Heat-bath dynamics of sequences of 4 letters with forbidden neighbours

Each site of an infinite chain holds one of a, b, c, d. There may be no string bd, ca, cc, db or dc. All allowed configurations have equal weight. At rate 1 each site is redrawn given all the others. Bound the generator's gap Δ in equilibrium.

All bounds are rounded outwards (lower ones down, upper ones up). The percentage width comes from the printed bounds.

Minus the generator is H = Σhᵢ, with projectors hᵢ = 1 − (conditional average over site i). In each context, with a dot for that site, the odds of a:b:c:d are
1:1:0:1 in a·a
1:1:1:0 in a·b b·b
1:1:0:0 in a·c b·a b·c
1:0:1:1 in a·d
1:0:1:0 in b·d
0:1:0:1 in c·a
1:0:0:1 in d·a d·d
Elsewhere its value is forced.
The moves connect all fillings of 2 or more sites, so only constants are invariant.

Path coupling gives Δ ≥ κ if a one-site difference between two copies always heals faster, by κ, than it spreads. The same update rule extends to forbidden configurations, so the copies may pass through those. The difference heals at rate 1, and spreads at the total variation by which it shifts a neighbour's law. When the site beyond is a, b, c, d, that is:
difference | left | right | worst total
a/b | 1/3, 1/3, 1/2, 1/2 | 1/3, 0, 0, 1/3 | 5/6
a/c | 1/3, 0, 1/2, 1/2 | 1/3, 2/3, 1/2, 2/3 | 7/6
a/d | 1/3, 1/2, 1/2, 0 | 1/3, 2/3, 1/2, 1/3 | 7/6
b/c | 1/3, 1/3, 0, 0 | 1/2, 2/3, 1/2, 1 | 4/3
b/d | 1/3, 1/3, 1, 1/2 | 1/2, 2/3, 1/2, 1/2 | 5/3
c/d | 2/3, 1/2, 1, 1/2 | 1/2, 1, 1, 1/2 | 2
So κ = 1 − 2 = −1, which fails.

On 2 free sites (in parentheses) between fixed ones, the slowest blocks of H are
a(aa,ac,ad,ba,bc,cd,da,dd)d: [[8,−2,−2,−2,0,0,−2,0], [−2,7,−2,0,−3,0,0,0], [−2,−2,8,0,0,−2,0,−2], [−2,0,0,7,−3,0,−2,0], [0,−3,0,−3,6,0,0,0], [0,0,−2,0,0,4,0,−2], [−2,0,0,−2,0,0,7,−3], [0,0,−2,0,0,−2,−3,7]]/6, characteristic polynomial x(x − 1)(x − 2)²(36x⁴ − 144x³ + 199x² − 110x + 20), eigenvalues 0, 0.365, 0.738, 1, 1.26, …
b(aa,ac,ad,ba,bc,cd)d: [[7,−2,−2,−3,0,0], [−2,7,−2,0,−3,0], [−2,−2,7,0,0,−3], [−3,0,0,6,−3,0], [0,−3,0,−3,6,0], [0,0,−3,0,0,3]]/6, characteristic polynomial x(x − 1)²(x − 2)(2x² − 4x + 1), eigenvalues 0, (2 − √2)/2, 1 (×2), (2 + √2)/2, 2
c(ba,bb,da,dd)a (and 1 more with this spectrum): [[2,−1,−1,0], [−1,1,0,0], [−1,0,2,−1], [0,0,−1,1]]/2, characteristic polynomial x(x − 1)(2x² − 4x + 1), eigenvalues 0, (2 − √2)/2, 1, (2 + √2)/2

A short certificate, checked exactly, is M = 0.53{h₁,h₂} + 0.47{h₂,h₃} + {h₁,h₃} + ΣᵢΣ_P aᵢ(P) Pᵢ ≥ 0, where h = ΣP, with one projector P for each context:
context | a₁, a₂, a₃ | 1 − Σa
a·a | 0.2, 0.45, 0.2 | 0.15
a·b | 0.2, 0.4, 0.25 | 0.15
a·c | 0.1, 0.4, 0.35 | 0.15
a·d | 0.15, 0.45, 0.25 | 0.15
b·a, d·d | 0, 0.5, 0.35 | 0.15
b·b | 0.25, 0.4, 0.2 | 0.15
b·c | 0.4, 0.25, 0.2 | 0.15
b·d | 0.3, 0.4, 0.15 | 0.15
c·a | 0.35, 0.4, 0.1 | 0.15
d·a | 0.3, 0.42, 0.13 | 0.15
The anticommutators have total weight 1 at each distance up to 2, as in H², and farther terms commute and have products ≥ 0. So the translates of M add up to at most H² − 0.15H, and Δ ≥ 0.15.

The transfer matrix on a, b, c, d is [[1,1,1,1], [1,1,1,0], [0,1,0,1], [1,0,0,1]]. From (x − 1)(x³ − 2x² − 2x − 1) = 0 its top eigenvalue is 2.831, with left vector (1, 0.9156, 0.6766, 0.9156) and right (1, 0.8071, 0.4780, 0.5461). Unrounded, these give P(aa) = 0.1378, P(ab) = 0.1113, P(ac) = 0.0659, P(ad) = 0.0753, P(ba) = 0.1262, P(bb) = 0.1019, P(bc) = 0.0603, P(cb) = 0.0753, P(cd) = 0.0509, P(da) = 0.1262, P(dd) = 0.0689.

Upper bounds. A test function Σₓe^(ikx)uₓ gives Δ ≤ f/S, its Dirichlet form over its variance, per site. Below, [w] is 1 where the string w occurs and 0 elsewhere. For u = [b] − [d] at k = 0, f sums probability × rate × |change|² over one direction of each move that contributes: (c→b)b 0.0753 × 1/3 × 1; a(b→a)a 0.0487 × 1/3 × 1; a(b→a)b 0.0393 × 1/3 × 1; a(b→a)c 0.0233 × 1/2 × 1; a(d→a) 0.0753 × 1/3 × 1; a(d→b)a 0.0487 × 1/3 × 4; a(d→c)d 0.0266 × 1/3 × 1; b(b→a)a 0.0446 × 1/2 × 1; b(b→a)b 0.0360 × 1/3 × 1; b(b→a)c 0.0213 × 1/2 × 1; c(d→b)a 0.0329 × 1/2 × 4; d(d→a) 0.0689 × 1/2 × 1. S is the Fourier sum of the covariances at all distances, and both come from unrounded values. The best few distinct bounds from each length of string, with k the best multiple of π/2 or π/3 for each u:
u | mean | covariance at distance 0, 1, … | k | S | f | Δ ≤
[b] | 0.288 | 0.205, 0.0187, 0.0248 | 0 | 0.3105 | 0.1437 | 0.463
[d] | 0.195 | 0.157, 0.0308, 0.0106 | 0 | 0.254 | 0.101 | 0.398
[b] − [c] | 0.162 | 0.388, −0.0600, 0.0282 | π | 0.557 | 0.274 | 0.492
[b] − [d] | 0.0933 | 0.475, 0.162, 0.0633 | 0 | 0.9905 | 0.3102 | 0.314
[cb] | 0.0753 | 0.0696, −0.00567, 0.00372 | π | 0.08664 | 0.06666 | 0.770
[dd] | 0.0689 | 0.0642, 0.0196, 0.00385 | 0 | 0.11549 | 0.088703 | 0.769
Optimizing u on 2, 3, 4, 5 sites (7, 20, 57, 161 parameters, 0.09 s) gives Δ ≤ 0.289, 0.2718, 0.2708, 0.2707 at k = 0.

Lower bounds. Let εₘ be the least nonzero level of m consecutive terms with the worst fixed boundary. Terms more than 1 apart commute, so their products are ≥ 0, and ‖h‖ ≤ 1. Squaring the block and adding its translates, as Knabe did, then gives Δ ≥ (mεₘ − 1)/(m − 1). Gosset and Mozgunov's weights j(m + 1 − j) on the terms give (35/32)(ε₅ − 1/7) at m = 5. More flexibly, a semidefinite program makes Σᵢⱼhᵢhⱼ/(m − |i − j|) − γΣhᵢ/m + Y⊗1 − 1⊗Y ≥ 0 on the block, where Y acts on the excited states of m − 1 terms, within each class of strings that they connect. Over all translates Y cancels and only distant products are missing, so H² ≥ γH and Δ ≥ γ.
m | largest matrix | εₘ ≥ | that boundary | Knabe | Gosset–Mozgunov | unknowns in Y | γ | seconds
2 | 9 | 0.2928 | b…d | none | none | 19 | fails (≈ −0.021) | 0.03
3 | 25 | 0.2678 | c…c | none | none | 224 | 0.249 | 0.1
4 | 71 | 0.2658 | c…d | 0.0210 | 0.0783 | 2022 | 0.2687 | 3
5 | 201 | 0.2650 | c…a | 0.0812 | 0.133 | – | not run | 0.2

What mattered at m = 3. Each version of that inequality is limited by a worst block state (uncertified), whose products at distance 0, 1, … add up to about the best γ, in units of its energy. With Y = 0 it has 38, 51, 11% of its energy on successive terms, whereas Y forces equal shares.
version | % of its energy in the leading contexts | products by distance | γ
Y = 0 | c·a: 38, d·a: 24, b·b: 17, b·a: 10, the rest: 11 | 1.000, −1.100, 0.013 | none
no products beyond distance 1 | a·a: 21, d·a: 16, c·a: 16, a·d: 12, the rest: 35 | 1.0000, −0.9130 | 0.0869
full | a·a: 25, c·a: 21, d·a: 11, a·d: 8, the rest: 35 | 1.000, −0.793, 0.043 | 0.249

So 0.2687 ≤ Δ ≤ 0.2707, a width of 0.74% of the upper bound.